Extending a lower bound as orbitals are added: 5 electrons in 5 orbitals of ON···H···H with H1 1.10 Å from N and 1.48 Å from H4

The reacting complex ON···H···H, with H1 1.10 Å from N and 1.48 Å from H4, in a straight line. Bond lengths in Å: N–O 1.20. We keep 5 electrons in 5 localized ROHF/6-31G* orbitals of the doublet, and freeze the other 12. Filled in the mean field: 1 = π(N–O), 2 = σ(H1–N). Half filled: 3 = s(H4). Empty: 4 = π*(N–O), 5 = σ*(H1–N).

Let a_p and b_p remove an up and a down electron from orbital p, and E_pq = a_p†a_q + b_p†b_q. Then H = Σ h_pq E_pq + ½ Σ (pq|rs) (E_pq E_rs − δ_qr E_ps) is defined by these rounded integrals, with h_pq = h_qp and (pq|rs) = (qp|rs) = (rs|pq). Any others are set to zero. That can drop small repulsion integrals, apart from their mean field, which we add to h. With that and the rounding, this H is only a model of the active space. Energies are in millihartree.
h11 = −2180, h22 = −2671, h33 = −1477, h44 = −1951, h55 = −1688, h14 = −185, h23 = 115, h25 = 142, h35 = −196
(11|11) = 581, (11|22) = 413, (11|33) = 195, (11|44) = 571, (11|55) = 388, (22|22) = 738, (22|33) = 300, (22|44) = 477, (22|55) = 658, (33|33) = 597, (33|44) = 206, (33|55) = 335, (44|44) = 613, (44|55) = 447, (55|55) = 642
(12|12) = 16, (14|14) = 184, (15|15) = 9, (23|23) = 26, (24|24) = 27, (25|25) = 169, (34|34) = 2, (35|35) = 39, (45|45) = 18
(11|14) = −54, (11|23) = −47, (11|25) = −84, (11|35) = 53, (22|14) = 118, (22|23) = −73, (22|25) = −31, (22|35) = 65, (33|14) = 23, (33|23) = 50, (33|25) = 35, (33|35) = −80, (44|14) = 14, (44|23) = −59, (44|25) = −114, (44|35) = 63, (55|14) = 102, (55|23) = −48, (55|25) = 5, (55|35) = 50
(12|13) = −3, (12|15) = −10, (12|24) = 20, (12|34) = −4, (12|45) = −14, (13|15) = 2, (13|24) = −3, (13|45) = 3, (14|23) = −21, (14|25) = −46, (14|35) = 16, (15|24) = −13, (15|34) = 3, (15|45) = 12, (23|25) = 37, (23|35) = −24, (24|34) = −5, (24|45) = −20, (25|35) = −26, (34|45) = 4

We have numbered the empty orbitals roughly in order of falling occupation, from a preliminary diagonalization of the whole active space. We begin with orbitals 1 to 4, dropping every term of H that has another, and then bring back orbital 5. H, E₀, the operators and the sums over orbitals always refer to the orbitals kept so far.

E₀ is the lowest energy of this finite-basis H for 5 electrons with total spin 1/2. ⟨H⟩ is linear in the moments γ_pq = ⟨E_pq⟩ and Γ(pq|rs) = ⟨E_pq E_rs⟩ − δ_qr γ_ps, the spin-free one- and two-electron reduced density matrices (RDMs). As H is real, we can take the state to be real, with γ_pq = γ_qp and Γ(pq|rs) = Γ(rs|pq) = Γ(qp|sr). Minimizing ⟨H⟩ over all values of the moments that meet a chosen set of necessary conditions is a semidefinite program, and gives a lower bound (the variational 2-RDM method, or bootstrap).

Our operators are the excitations E_pq, the triplet excitations M_pq = √6 b_p†a_q, the singlet pairs S_pq = b_q a_p + b_p a_q, the triplet pairs T_pq = √6 a_q a_p, the hole pairs S† and T†, and c_p = √2 a_p and c†. The square roots only clear fractions. Averaging a state over all directions of its spin leaves γ and Γ unchanged, so we always do so, for trial states too. Then γ and Γ determine the averages of our operators' products. Normal ordering gives
⟨E_pq†E_rs⟩ = δ_pr γ_qs + Γ(qp|rs)
⟨M_pq†M_rs⟩ = 3δ_pr γ_qs − Γ(qp|rs) − 2Γ(qs|rp)
⟨S_pq†S_rs⟩ = Γ(pr|qs) + Γ(ps|qr)
⟨T_pq†T_rs⟩ = Γ(pr|qs) − Γ(ps|qr)
For holes, add 2δ_pq w_rs + 2δ_rs w_pq − δ_ps w_rq − δ_rq w_ps to each Γ(pq|rs), where w = δ − γ.

The N-representability conditions that we impose are:
- Sum rules, two for the number of electrons and one for the total spin: Σ γ_pp = 5, Σ_r Γ(pq|rr) = 4γ_pq and Σ Γ(pq|qp) = −4.
- Box bounds: 0 ≤ γ_pp ≤ 2, 0 ≤ Γ(pp|qq) ≤ 4, and any other γ is within ±1 and Γ within ±2.
- ⟨A†A⟩ ≥ 0 for each single operator A above.
- The square O†O has ⟨O†O⟩ ≥ 0 for every real combination O of the operators in a chosen basis, so that their moment matrix ⟨A†B⟩ is positive semidefinite. It has a block for each type of operator, and the constant 1 counts as type E. Complete blocks give the P (S, T), Q (S†, T†) and G (E, M) conditions.

This H is small enough to diagonalize, so we do that first. To make a trial state, we take the main kets of the exact lowest state, and optimize and round their amplitudes. This trial state, which we don't normalize, gives an upper bound. In its kets, pq creates the singlet pair a_p†b_q† + a_q†b_p†, pp creates a_p†b_p†, and a lone p creates a_p†.
ψ = 200|11 22 3⟩ − 47|22 44 3⟩ + 6|14 22 3⟩ − 3|11 44 3⟩ − 3|14 33 2⟩ − |24 33 1⟩
Its energy is U ≈ −7320.578, and its correlation energy, counted from its first ket, is 45. The orbitals hold 1.89, 2.00, 1.00 and 0.11 electrons. By the gap we mean U minus the lower bound, and by a gain or loss a rise or fall of the lower bound. We also solve with complete blocks beforehand, and use that bound and E₀ to judge our progress and decide when to stop.

We start with an empty basis. The bound is then −9830.

At each step we look for single operators or small groups that would rule out the current minimizer, and shortlist them, mainly by cheap estimates that use ψ. We try each candidate by solving again, and keep the one that raises the bound most per operator. Those that we show or work through are picked afterwards: the winner, and a sample that favours large gains and violations. Choices are made before rounding, and ties or very near ties are broken arbitrarily. Gains, losses and computed bounds follow from the rounded gaps, so a very small gain or loss shows as zero. Moments, matrix entries, weights and other diagnostics are each rounded from unrounded values, so they can disagree in the last digits, or show as zero when small. Numbers are computed in floating point unless they are called proved. Proved bounds are rounded outwards, and the windows between them come from the printed numbers, as do percentages. By the minimizer we mean the optimal moments, taken near their analytic centre if they aren't unique.

In tables, O combines the new operators, and perhaps some already in the basis, so that its square has a negative average at the minimizer.

Steps 1 to 18, showing only what we keep:
step | gap | add | O | ⟨O†O⟩ | in ψ | gain
1 | 2509 | S23†, S33† | S23† + S33† | −12 | <0.1 | 566
2 | 1943 | S11, S14, S44 | S14 − S44 − 0.7 S11 | −17 | 0.7 | 798
3 | 1145 | M21, M24 | M21 − M24 | −12 | <0.1 | 274
4 | 871 | S22 | S14 + S22 + 0.9 S44 | −12 | 4.0 | 137
5 | 734 | S22† | S22† + S33† | −7.7 | <0.01 | 119
6 | 615 | M34 | M24 + M34 | −11 | 0.2 | 112
7 | 503 | S23 | S23 − 0.8 S14 − 0.7 S44 | −11 | 1.1 | 59
8 | 444 | E14, E22 | E14 + 0.5 E22 | −1.2 | 1.2 | 107
9 | 337 | E11 | E14 − 0.7 E11 + 0.7 E22 | −2.1 | 0.19 | 108
10 | 228.7 | E32 | E14 − 0.8 E32 | −2.4 | 0.71 | 77.2
11 | 151.5 | E41 | E14 − 0.7 E32 + 0.7 E41 | −1.1 | 0.88 | 50.4
12 | 101.1 | M12 | M12 − M21 | −11 | 0.4 | 24.4
13 | 76.7 | M31 | M21 + 0.7 M31 | −3.7 | 1.4 | 21.4
14 | 55.3 | E23 | E14 − E23 | −2.0 | 0.12 | 17.5
15 | 37.8 | E33 | E14 + 0.8 E33 | −2.4 | 0.82 | 20.1
16 | 17.67 | M43 | M34 − 0.8 M43 | −7.4 | 2.0 | 5.02
17 | 12.65 | M13 | M13 + M21 | −1.3 | 0.16 | 3.83
18 | 8.82 | S11†, S44† | S11† + 0.9 S33† + 0.3 S44† | −0.45 | 0.016 | 4.71

With 24 operators added, the gap is 4.11. We stop here to keep the program small. We try removing each operator in turn, and drop S23, which adds little. The gap is then 4.15.

The sum-of-squares certificate for the conditions that we chose, rounded to rational numbers and verified in exact arithmetic, proves E₀ ≥ −7324.73.

With the trial state, we have proved −7324.73 ≤ E₀ ≤ −7320.57, a window of 4.16, or 9.2% of ψ's correlation energy. Our earlier diagonalization gave E₀ ≈ −7320.63, so the lower bound is off by 4.10 and the upper by 0.06.

Now bring back orbital 5, σ*(H1–N). That can lower E₀, so the last lower bound need not hold.

As before, we first diagonalize H, solve with complete blocks, and make a trial state:
ψ = 100|11 22 3⟩ − 23|22 44 3⟩ − 9|11 55 3⟩ + 3|11 33 5⟩ − 3|11 35 2⟩ + 3|14 22 3⟩ − 2|11 55 2⟩ − 2|12 45 3⟩ + 2|44 55 3⟩ − |11 25 3⟩ − |11 44 3⟩ − |14 22 5⟩ + |14 25 3⟩ − |14 33 2⟩ − |33 44 5⟩ + |35 44 2⟩
Its energy is U ≈ −7341.779, and its correlation energy, counted from its first ket, is 66. The orbitals hold 1.90, 1.98, 1.00, 0.11 and 0.02 electrons, each rounded separately.

With the basis that we have, the bound is −11582.

The dual solution is a certificate: it writes ⟨H⟩ as the bound plus nonnegative terms, such as weighted squares. A term's slack is its value in ψ, so the slacks add up to the gap and show where the bound, or ψ, falls short. In a tight certificate, an operator's square can therefore have a large weight only if the operator nearly annihilates ψ. A certificate's split into squares isn't unique, so squares that we quote in different places can come from different splits.

No operator in the basis acts on the new orbital yet. So for as long as box bounds account for over 30% of the gap, we try whole classes of operators that do, and keep the class that gains most per operator if it closes at least a fifth of the gap. The gap is 4240.
Terms with most slack, taking at most one from each block: 260(2 − Γ(33|35)) has 519; 157(2 − Γ(25|44)) has 313.
The off-diagonal moments that lower the minimizer's energy most, relative to ψ, are Γ(25|44) = 2 (0.01 in ψ; coefficient −228 in ⟨H⟩, counting every term with this moment), Γ(14|55) = −2 (0.00 in ψ; coefficient 204 in ⟨H⟩), Γ(11|25) = 2 (0.02 in ψ; coefficient −168 in ⟨H⟩) and Γ(33|35) = 2 (0.00 in ψ; coefficient −160 in ⟨H⟩).
add | gain
E15, E25, E35, E45 | 2032
E15, E25, E35, E45, E51, E52, E53, E54, E55 | 3207
E51, E52, E53, E54 | 1698
M15, M25, M35, M45 | 1015
M15, M25, M35, M45, M51, M52, M53, M54, M55 | 2196
M51, M52, M53, M54 | 947
S15, S25, S35, S45, S55 | 1134
S15†, S25†, S35†, S45†, S55† | 1582
T15, T25, T35, T45 | 51
T15†, T25†, T35†, T45† | 13
We keep E15, E25, E35 and E45.

The gap is 2208.
Terms with most slack: 169(2 + Γ(25|25)) has 308; 149(2 − Γ(25|44)) has 297; 148(2 + Γ(14|55)) has 296.
Off the diagonal, the energy is lowered most by Γ(25|44) = 2 (0.01 in ψ; coefficient −228 in ⟨H⟩), Γ(14|55) = −2 (0.00 in ψ; coefficient 204 in ⟨H⟩), Γ(25|25) = −2 (−0.18 in ψ; coefficient 169 in ⟨H⟩) and Γ(35|44) = −2 (0.00 in ψ; coefficient 126 in ⟨H⟩).
add | gain
E51, E52, E53, E54 | 653
E51, E52, E53, E54, E55 | 1175
M15, M25, M35, M45 | 689
M15, M25, M35, M45, M51, M52, M53, M54, M55 | 1741
M51, M52, M53, M54 | 527
S15, S25, S35, S45, S55 | 1157
S15†, S25†, S35†, S45†, S55† | 1141
T15, T25, T35, T45 | 181
T15†, T25†, T35†, T45† | 2
We keep E51, E52, E53, E54 and E55.

The gap is 1033.
Terms with most slack: 153(2 − Γ(25|44)) has 305; 50(2 + Γ(35|44)) has 100.
Off the diagonal, the energy is lowered most by Γ(25|44) = 2 (0.01 in ψ; coefficient −228 in ⟨H⟩), Γ(35|44) = −2 (0.00 in ψ; coefficient 126 in ⟨H⟩) and Γ(24|45) = 2 (0.00 in ψ; coefficient −40 in ⟨H⟩).
add | gain
M15, M25, M35, M45 | 405
M15, M25, M35, M45, M51, M52, M53, M54, M55 | 793
M51, M52, M53, M54 | 588
S15, S25, S35, S45, S55 | 320
S15†, S25†, S35†, S45†, S55† | 473
T15, T25, T35, T45 | 2
T15†, T25†, T35†, T45† | 1
We keep M51, M52, M53 and M54.

The gap is 445.
Slack in each block or other part of the certificate, leaving out any that rounds to zero: box bounds 233, single operators 11, E 94, M 83, S 3, S† 21.
Off the diagonal, the energy is lowered most by Γ(25|44) = 1.78 (0.01 in ψ; coefficient −228 in ⟨H⟩), Γ(35|44) = −1.75 (0.00 in ψ; coefficient 126 in ⟨H⟩) and Γ(23|44) = 0.89 (0.00 in ψ; coefficient −118 in ⟨H⟩).
add | gain
M15, M25, M35, M45 | 192
M15, M25, M35, M45, M55 | 205
S15, S25, S35, S45, S55 | 179
S15†, S25†, S35†, S45†, S55† | 229
T15, T25, T35, T45 | 1
T15†, T25†, T35†, T45† | 0
We keep M15, M25, M35 and M45.

The gap is 253.3.
add | gain
M55 | 13.4
S15, S25, S35, S45, S55 | 37.0
S15†, S25†, S35†, S45†, S55† | 148.3
T15, T25, T35, T45 | 3.5
T15†, T25†, T35†, T45† | 0.0
We keep S15†, S25†, S35†, S45† and S55†.

Steps 1 to 3, showing only what we keep:
step | gap | add | O | ⟨O†O⟩ | in ψ | gain
1 | 105.0 | 1 | E33 − 0.8 E35 − 0.8 | −0.31 | 0.044 | 54.5
2 | 50.5 | E24 | E24 − 0.3 E51 | −0.24 | 0.16 | 10.6
3 | 39.9 | E21 | E21 − 0.8 E54 | −0.31 | 0.043 | 11.9

If a square averages to −v at the minimizer, forcing it up to zero should raise the bound by about kv²/2, where k is its stiffness. A new operator often gains more than that, since it allows other squares too. One extra solve gives the stiffness of every square: 1/k = gᵀ(∇²Φ)⁻¹g, where g is the gradient of that average with respect to the independent moments, and Φ = −μ Σ log det is the interior-point solver's barrier, summed over the blocks and scalar inequalities, at the central path's point with μ = gap/200.

Step 4. The gap is 28.01. We try 30 candidates, and show 13.
Terms with most slack: the square of E24 + 0.75 E21 − 0.56 E45 − 0.46 E15 + … with weight 60 has 4.4; the square of M24 + 0.85 M21 − 0.44 M15 − 0.44 M45 + … with weight 21 has 3.6; the square of S22† + 0.41 S33† + 0.33 S25† + 0.16 S55† + … with weight 58 has 2.3.
(a) The minimizer has Γ(34|45) = −0.19 (0.00 in ψ; coefficient 8 in ⟨H⟩), γ44 = 0.13, Γ(34|43) = −0.13 and Γ(45|54) = −0.04. For O = E34 + 0.8 E54,
⟨O†O⟩ = [γ44 + Γ(34|43)] + 0.64[γ44 + Γ(45|54)] + 1.6Γ(34|45) = 0.00 + 0.06 − 0.30 = −0.24, against 0.12 in ψ.
Adding E34 would give the enlarged matrix the lowest eigenvalue −0.26, whose eigenvector's square has stiffness 80, which suggests a gain of 2.7. It gains 3.33.
(b) The minimizer has Γ(13|34) = −0.68 (−0.02 in ψ; coefficient 0 in ⟨H⟩). For A = S13† and B = S34†,
⟨A†A⟩ = 2 − γ11 − γ33 + Γ(11|33) + Γ(13|31) = 0
⟨A†B⟩ = −γ14 + Γ(13|34) + Γ(14|33) = −0.68, ⟨B†B⟩ = 2 − γ33 − γ44 + Γ(33|44) + Γ(34|43) = 0.88
So O = A + 0.5B has ⟨O†O⟩ = −0.46, against 0.27 in ψ.
Adding S13† and S34† would give eigenvalue −0.47 and stiffness 20, so we expect 2.2. They gain 1.62, and separately they gain 0.48 and 0.00.
(c) The minimizer has γ55 = 0.04, Γ(33|55) = 0.04, Γ(35|44) = 0.04, Γ(35|53) = 0.04 and Γ(44|44) = 0.13. For O = M35 − M44,
⟨O†O⟩ = [3γ55 − 2Γ(33|55) − Γ(35|53)] + [3γ44 − 3Γ(44|44)] + 2[2Γ(34|45) + Γ(35|44)] = 0.00 + 0.00 − 0.68 = −0.68, against 0.046 in ψ.
Adding M44 would give eigenvalue −0.34 and stiffness 4.9, so we expect 0.28. It gains 0.63.
Gains from other candidates: E13 → 0.38; E31 → 0.08; E31 and E34 → 3.73; M11 → 0.61; M23 → 0.79; M33 → 2.71; M42 → 1.67; M55 → 0.31; S13, S34 and S45 → 2.41; S12† → 1.44.
We keep E34, which moves an electron from π*(N–O) to s(H4). Since E34 takes an electron from the nearly empty π*(N–O), it nearly annihilates ψ, and its square averages to only 0.052 there. The new certificate has E34 in the square of E34 − 0.94 E21 + 0.45 E54 + 0.2 E51 + …, with weight 9.4, and its cross terms with E34 supply 3.8 of the coefficient 6 of Γ(15|34) in ⟨H⟩.

Step 5. The gap is 24.68. We try 29 candidates, and show 8.
Slack by part: single operators 3.5, E 11.6, M 6.6, S 0.3, S† 2.7.
Off the diagonal, the energy is lowered most by γ35 = 0.05 (0.00 in ψ; coefficient −392 in ⟨H⟩), Γ(25|25) = −0.26 (−0.18 in ψ; coefficient 169 in ⟨H⟩), Γ(22|23) = 0.07 (0.00 in ψ; coefficient −146 in ⟨H⟩) and Γ(11|23) = 0.11 (0.01 in ψ; coefficient −94 in ⟨H⟩).
add | lowest eigenvector of the enlarged matrix | eigenvalue −v | eigenvector's square in ψ | k | kv²/2 | gain
E42 | 0.9 E15 − 0.4 E24 + 0.2 E45 − 0.2 E42 + … | −0.051 | 0.047 | 960 | 1.2 | 2.10
M11, M23 | 0.7 M11 + 0.6 M23 + 0.3 M25 − 0.1 M35 + … | −0.29 | 0.027 | 7.6 | 0.32 | 1.29
M32 | 0.9 M35 − 0.5 M25 + 0.08 M32 + 0.08 M52 + … | −0.017 | 0.049 | 1500 | 0.22 | 0.31
M33 | M25 − 0.2 M35 + 0.1 M33 − 0.1 M52 + … | −0.057 | 0.051 | 1300 | 2.1 | 2.28
M41 | 0.8 M25 − 0.6 M35 + 0.1 M41 − 0.1 M52 + … | −0.11 | 0.11 | 210 | 1.3 | 2.35
S25 | 0.6 S25 − 0.6 S14 − 0.5 S44 − 0.09 S11 + … | −0.0080 | 0.0074 | 3800 | 0.12 | 0.17
S12† | 0.9 S12† − 0.4 S15† − 0.2 S45† | −0.10 | 0.050 | 240 | 1.2 | 1.29
S14† | 0.7 S14† + 0.4 S33† + 0.4 S22† − 0.3 S23† + … | −0.11 | 0.021 | 61 | 0.37 | 1.46
We keep M41, which moves an electron from π(N–O) to π*(N–O) and flips its spin.

Step 6. The gap is 22.33. We try 27 candidates, and show 7.
add | eigenvector | −v | in ψ | k | kv²/2 | gain
E12 | 0.7 E15 − 0.6 E12 − 0.2 E24 − 0.2 E34 + … | −0.11 | 0.034 | 230 | 1.4 | 1.96
M11 | 0.7 M11 + 0.7 M25 + 0.1 M35 − 0.06 M52 + … | −0.24 | 0.009 | 65 | 1.9 | 1.40
M11, M23 | 0.7 M11 + 0.6 M23 + 0.4 M25 + 0.07 M41 + … | −0.42 | 0.033 | 10 | 0.88 | 3.76
M33 | M25 − 0.2 M35 + 0.1 M33 − 0.1 M52 + … | −0.058 | 0.054 | 1100 | 1.9 | 2.30
S12† | 0.8 S12† − 0.6 S15† − 0.09 S45† | −0.094 | 0.036 | 220 | 1.0 | 0.78
S12†, S13†, S34† | 0.7 S12† − 0.6 S13† − 0.3 S15† − 0.2 S34† + … | −0.25 | 0.080 | 26 | 0.81 | 2.27
S13† | S13† + 0.08 S45† − 0.03 S15† | −0.012 | 0.063 | 470 | 0.03 | 0.03
We keep M33, which flips the spin in s(H4). The new certificate has M33 in the square of M25 − 0.12 M52 − 0.07 M35 + 0.06 M33 + …, with weight 83, and its cross terms with M33 supply −19 of the coefficient −48 of Γ(23|35) in ⟨H⟩.

Step 7. The gap is 20.03. We try 26 candidates.
As a check, we then solve for each operator not yet in block E, with these gains: E12 → 2.12; E13 → 0.88; E31 → 2.21; E42 → 0.92; E43 → 0.16; E44 → 0.00.
And for each not yet in block M: M11 → 1.45; M14 → 0.83; M22 → 0.75; M23 → 1.21; M32 → 0.60; M42 → 0.74; M44 → 0.25; M55 → 0.14.
And for each not yet in block S: S12 → 0.00; S13 → 0.00; S15 → 0.00; S23 → 0.25; S24 → 0.00; S25 → 0.70; S33 → 0.16; S34 → 0.00; S35 → 0.08; S45 → 0.00; S55 → 0.03.
And for each not yet in block S†: S12† → 0.74; S13† → 0.02; S14† → 1.45; S24† → 0.00; S34† → 0.00.
The best of these is also the best of our candidates. We keep E31, which moves an electron from π(N–O) to s(H4).

Step 8. The gap is 17.82. We try 24 candidates, and show 6.
Terms with most slack: the square of E25 + 0.83 E33 − 0.62 E14 − 1.15 + … with weight 178 has 2.5; the square of M25 − 0.64 M35 − 0.12 M52 + 0.09 M33 + … with weight 38 has 2.3; the square of S25† + 0.72 S22† + 0.36 S33† + 0.29 S11† + … with weight 47 has 1.6.
add | eigenvector | −v | in ψ | k | kv²/2 | gain
E12 | 0.7 E15 − 0.6 E12 − 0.3 E34 + 0.2 E45 + … | −0.12 | 0.035 | 210 | 1.5 | 2.24
E13 | 0.7 E13 − 0.6 E24 + 0.3 E45 + 0.2 E54 + … | −0.19 | 0.031 | 47 | 0.85 | 0.78
M11 | 0.7 M11 + 0.7 M25 + 0.2 M35 + 0.05 M41 + … | −0.26 | 0.009 | 53 | 1.8 | 1.72
M14 | 0.7 M14 − 0.6 M35 − 0.3 M25 − 0.2 M41 + … | −0.12 | 0.015 | 25 | 0.18 | 0.45
S33, S55 | 0.7 S55 + 0.7 S33 + 0.1 S44 + 0.08 S22 + … | −0.18 | 0.004 | 110 | 1.8 | 1.56
T25, T35 | 0.7 T25 − 0.7 T35 | −0.035 | 0.010 | 1200 | 0.74 | 1.05
We keep E12, which moves an electron from σ(H1–N) to π(N–O).

Step 9. The gap is 15.58. We try 24 candidates, and show 10.
(a) The minimizer has Γ(13|54) = −0.09 (0.00 in ψ; coefficient 6 in ⟨H⟩), γ33 = 1.00, γ55 = 0.03, Γ(13|31) = −0.99 and Γ(45|54) = −0.01. For O = E13 + E45,
⟨O†O⟩ = [γ33 + Γ(13|31)] + [γ55 + Γ(45|54)] + 2Γ(13|54) = 0.010 + 0.020 − 0.180 = −0.150, against 0.068 in ψ.
Adding E13 would give eigenvalue −0.16 and stiffness 78, so we expect 1.0. It gains 1.05.
(b) The minimizer has Γ(13|54) = −0.09 (0.00 in ψ; coefficient 6 in ⟨H⟩). For A = M14, B = M35 and C = M41,
⟨A†A⟩ = 3γ44 − 2Γ(11|44) − Γ(14|41) = 0.35
⟨A†B⟩ = −2Γ(13|54) − Γ(14|53) = 0.17, ⟨B†B⟩ = 3γ55 − 2Γ(33|55) − Γ(35|53) = 0.04
⟨A†C⟩ = −3Γ(14|14) = 1.40, ⟨B†C⟩ = −Γ(14|35) − 2Γ(15|34) = 0.22, ⟨C†C⟩ = 3γ11 − 2Γ(11|44) − Γ(14|41) = 5.62
So O = A − 0.9B − 0.2C has ⟨O†O⟩ = −0.18, against 0.031 in ψ.
Adding M14 would give eigenvalue −0.13 and stiffness 24, so we expect 0.20. It gains 0.53.
(c) The minimizer has γ22 = 1.964 (1.977 in ψ) and Γ(22|25) = 0.027 (0.014 in ψ; coefficient −62 in ⟨H⟩). For A = M22, B = M25 and C = M33,
⟨A†A⟩ = 3γ22 − 3Γ(22|22) = 0
⟨A†B⟩ = 3γ25 − 3Γ(22|25) = −0.016, ⟨B†B⟩ = 3γ55 − 2Γ(22|55) − Γ(25|52) = 0.10
⟨A†C⟩ = −Γ(22|33) − 2Γ(23|32) = −0.09, ⟨B†C⟩ = −2Γ(23|35) − Γ(25|33) = −0.22, ⟨C†C⟩ = 3γ33 − 3Γ(33|33) = 2.96
So O = A + 0.3B + 0.05C has ⟨O†O⟩ = −0.0088, against 0.022 in ψ.
Adding M22 would give eigenvalue −0.016 and stiffness 3900, so we expect 0.50. It gains 1.14.
Gains from other candidates: E42 → 1.02; M11 → 0.06; M23 → 0.62; M55 → 0.18; S33 → 0.19; S33 and S55 → 1.89; S14† → 1.04.
We keep M22, which flips the spin in σ(H1–N). The new certificate has M22 in the square of M25 + 0.69 M22 − 0.1 M52 + 0.09 M35 + …, with weight 86.

Step 10. The gap is 14.44. We try 23 candidates, and show 12.
Slack by part: single operators 1.3, E 4.9, M 6.0, S 0.3, S† 1.9.
(a) The minimizer has Γ(24|34) = 0.119 (0.00 in ψ; coefficient −10 in ⟨H⟩), Γ(11|11) = 1.88, Γ(12|13) = −0.03, Γ(14|14) = −0.463, Γ(22|33) = 1.98, Γ(23|32) = −0.97 and Γ(44|44) = 0.119. For O = S44 + 0.2 S11 − 0.2 S23,
⟨O†O⟩ = 2Γ(44|44) + 0.08Γ(11|11) + 0.04[Γ(22|33) + Γ(23|32)] + 0.8Γ(14|14) − 0.8Γ(24|34) − 0.16Γ(12|13) = 0.238 + 0.150 + 0.040 − 0.370 − 0.095 + 0.005 = −0.032, against 0.044 in ψ.
Adding S23 would give eigenvalue −0.050 and stiffness 450, so we expect 0.56. It gains 0.99.
(b) The minimizer has Γ(13|54) = −0.10 (0.00 in ψ; coefficient 6 in ⟨H⟩). For A = M14, B = M35 and C = M41,
⟨A†A⟩ = 3γ44 − 2Γ(11|44) − Γ(14|41) = 0.34
⟨A†B⟩ = −2Γ(13|54) − Γ(14|53) = 0.18, ⟨B†B⟩ = 3γ55 − 2Γ(33|55) − Γ(35|53) = 0.04
⟨A†C⟩ = −3Γ(14|14) = 1.39, ⟨B†C⟩ = −Γ(14|35) − 2Γ(15|34) = 0.21, ⟨C†C⟩ = 3γ11 − 2Γ(11|44) − Γ(14|41) = 5.62
So O = A − 0.9B − 0.2C has ⟨O†O⟩ = −0.21, against 0.031 in ψ.
Adding M14 would give eigenvalue −0.15 and stiffness 26, so we expect 0.29. It gains 0.70.
(c) The minimizer has Γ(23|55) = 0.019 (0.005 in ψ; coefficient −96 in ⟨H⟩), Γ(35|53) = 0.017 (−0.009 in ψ; coefficient 39 in ⟨H⟩), Γ(25|53) = −0.012 (−0.004 in ψ; coefficient −52 in ⟨H⟩), Γ(22|55) = 0.000, Γ(25|52) = 0.000 and Γ(33|55) = 0.017. For O = T25 − T35,
⟨O†O⟩ = [Γ(22|55) − Γ(25|52)] + [Γ(33|55) − Γ(35|53)] − 2[Γ(23|55) − Γ(25|53)] = 0.000 + 0.000 − 0.062 = −0.062, against 0.020 in ψ.
Adding T25 and T35 would give eigenvalue −0.031 and stiffness 1300, so we expect 0.62. They gain 0.89.
Gains from other candidates: E13 → 0.99; E42 → 0.98; E43 → 0.38; M11 and M23 → 0.99; M44 → 0.45; S33 and S55 → 1.87; S12† → 0.02; S14† → 0.90; T14† and T23† → 0.36.
We keep S23, which takes a singlet pair from σ(H1–N) and s(H4).

Steps 11 to 13, showing only what we keep:
step | gap | add | O | ⟨O†O⟩ | in ψ | gain
11 | 13.45 | S33, S55 | S33 + 0.9 S55 | −0.29 | 0.031 | 1.73
12 | 11.72 | M14 | M14 − 0.9 M25 − 0.3 M41 + 0.1 M52 | −0.17 | 0.022 | 0.87
13 | 10.85 | E13 | E13 + 0.9 E15 | −0.23 | 0.053 | 0.72

With 36 operators added, the gap is 10.13. We stop here to keep the program small. We try removing each operator in turn, and drop E51, M13, M31, M35, M43, M51, S15† and S45†, which add little. The gap is then 10.46.

The sum-of-squares certificate for the conditions that we chose, rounded to rational numbers and verified in exact arithmetic, proves E₀ ≥ −7352.25. These are some of its main squares:
weight | operator | slack
380 | E33 + 0.36 E25 − 0.36 E35 − 1.61 + … | 0.4
205 | E14 + 0.5 E22 + 0.49 E55 − 0.8 + … | 0.9
164 | E25 + 0.48 E55 + 0.45 E22 − 0.97 + … | 0.2
125 | M25 + 0.46 M22 − 0.1 M52 + 0.07 M33 + … | 1.6
30 | M14 − 0.25 M41 + 0.21 M22 − 0.05 M53 + … | 0.3
Since E25 takes an electron from the nearly empty σ*(H1–N), it nearly annihilates ψ, and its square averages to only 0.020 there.
The sum E22 + E55 counts the electrons in σ(H1–N) and σ*(H1–N) together, and that number fluctuates much less than its parts: its variance is 0.0021 in ψ, against 0.040 for E22 alone.
The sum E22 + E55 counts the electrons in σ(H1–N) and σ*(H1–N) together, and that number fluctuates much less than its parts: its variance is 0.0021 in ψ, against 0.038 for E55 alone.

With the trial state, we have proved −7352.25 ≤ E₀ ≤ −7341.77, a window of 10.48, or 16% of ψ's correlation energy. Our earlier diagonalization gave E₀ ≈ −7342.46, so the lower bound is off by 9.79 and the upper by 0.69.

Here is a summary, with the gaps that complete blocks would leave, alone and with the T1 and T2 conditions (⟨O†O + OO†⟩ ≥ 0 for every cubic O):
orbitals | operators kept | gap | with P, Q and G | with T1 and T2 too
4 | 23 | 4.15 | 0.224 | 0.057
5 | 51 | 10.46 | 5.34 | 0.991